Gap between bands 1 and 2 in the continuum model of graphene twisted by 1.25°, with a sublattice mass

Write wave vectors in the basis of two unit moiré reciprocal vectors, the second 60° anticlockwise of the first, so that G has integer entries and K = (1/3, 1/3). In one valley and in meV, layer 1 has 375 σ·p + 10 σz with p = k + G + K, and layer 2 has 375 σ·p + 30 σz with p = k + G − K. Tunnelling from 2 to 1 is T = Σ (90 + 110 σ·n) exp(iq·r), over q = (−1/3, −1/3), (2/3, −1/3), (−1/3, 2/3), where n is q's direction turned anticlockwise by 90°. Number the bands in order as …, −1, 1, …, continuing from the bare cones. Bound Δ = min E₂(k) − max E₁(k).

Bounds, including those on ‖W‖ and |k| below, are rounded outwards (lower ones down, upper ones up). Percentages and bounds on Δ come from the printed numbers.

T is 90 times one sum of three phases on its diagonal, and 110 times two others off it, and the three sums' squared sizes add up to 9. So W, which is all of H but the kinetic term, has ‖W‖ ≤ 3√(90² + 110²) + 30 ≤ 457.

H has no lowest level, so a truncated matrix A gives no bound by itself. In the window |E| < 150, and for |k| ≤ 0.578, an omitted wave keeps a margin d = 375(|G ± K| − 0.578) − 457 − 150. If every d is positive, the omitted block of H − E has an inverse between ±1/d, even while W is being switched on. So by the Schur complement, with N states kept, bands 1 and 2 lie between levels N/2 + 1 and N/2 + 2 of A − R and the same levels of A + R, where R = Σ W|p⟩⟨p|W/d over the omitted states. A bound counts only if it falls inside the window. Where a coarse search puts the edges:

states | least d | E₁ at Γ, in A | certified | E₂ at (0, 1/12), in A | certified
24 | 375(√(7/3) − 0.578) − 607 ≈ −251 | 26.06 | no bound | 48.69 | no bound
48 | 375(√(13/3) − 0.578) − 607 ≈ −43 | 24.63 | no bound | 47.17 | no bound
108 | 375(√(25/3) − 0.578) − 607 ≈ 259 | 24.606 | [24.585, 24.627] | 47.041 | [47.023, 47.059]
168 | 375(√(37/3) − 0.578) − 607 ≈ 493 | 24.606 | [24.605, 24.607] | 47.041 | [47.040, 47.041]

In A, E₁ is too high with 24 or 48 states, and E₂ is too high with 24 or 48 states. Threefold rotations leave 1/3 of the zone, a polygon with corners Γ = (0, 0), M′ = (1/2, −1/2), M = (0, 1/2), K′ = (2/3, −1/3) and K = (1/3, 1/3).

k | bare cones | E₁ | E₂
Γ | 217, 217 | [24.6, 24.7] | [47.2, 47.3]
M′ | 108, 108 | [9.0, 9.1] | [123.7, 123.9]
K | 0, 217 | [8.6, 8.7] | [121.7, 121.9]
K′ | 0, 217 | [5.6, 5.7] | [122.7, 122.8]

A is affine in k. On a triangle, the top Ritz value of A + R in the centre's states up to band 1 is convex, and so greatest at a corner. Six triangles give E₁ ≤ 41.9:

corners | top Ritz value there
Γ, M, (1/6, 1/6) | 39.6, 23.3, 14.8
Γ, (1/3, −1/6), K | 41.9, 18.7, 34.8
Γ, M′, (1/3, −1/6) | 39.8, 24.0, 12.9
(1/6, 1/6), M, K | 16.3, 18.8, 15.1
(1/3, −1/6), M′, K′ | 14.7, 18.7, 11.7
(1/3, −1/6), K′, K | 15.3, 22.9, 40.5

For E₂, add to A − R a large multiple of the projector on the centre's states up to band 1. By its rank, the least eigenvalue is still at most the level that bounds E₂. That is concave, and so least at a corner. Six triangles give E₂ ≥ 12.2:

corners | least eigenvalue there
Γ, (0, 1/4), (1/6, 1/6) | 25.8, 63.5, 80.8
Γ, M′, (1/3, −1/6) | 12.2, 109.7, 81.2
Γ, K′, K | 14.0, 92.0, 90.9
(0, 1/4), M, (1/6, 1/6) | 69.1, 118.5, 76.2
(1/6, 1/6), M, K | 81.1, 112.8, 115.2
(1/3, −1/6), M′, K′ | 81.7, 112.9, 116.3

Conversely, E₁ ≥ 24.605 at Γ and E₂ ≤ 46.512 at about (0.055, −0.055), found by the bisection below, so Δ ≤ 21.907. The slack is the distance to that, as a share of its size. Now bisect the worst cell repeatedly, each half keeping its parent's bound if that is better.

triangles | max E₁ ≤ | min E₂ ≥ | Δ ≥ | slack | time
6 + 6 | 41.9 | 12.2 | −29.7 | 236% | 0.5 s
24 + 24 | 26.8 | 45.4 | 18.6 | 15% | 2.5 s
100 + 100 | 24.607 | 46.499 | 21.892 | 0.068% | 11 s

So 21.892 ≤ Δ ≤ 21.907 meV. Discarding the cells whose bounds rule them out puts the maximum within 0.0023 of Γ and the minimum within 0.025 of (0.055, −0.055), up to symmetry, so the gap is indirect.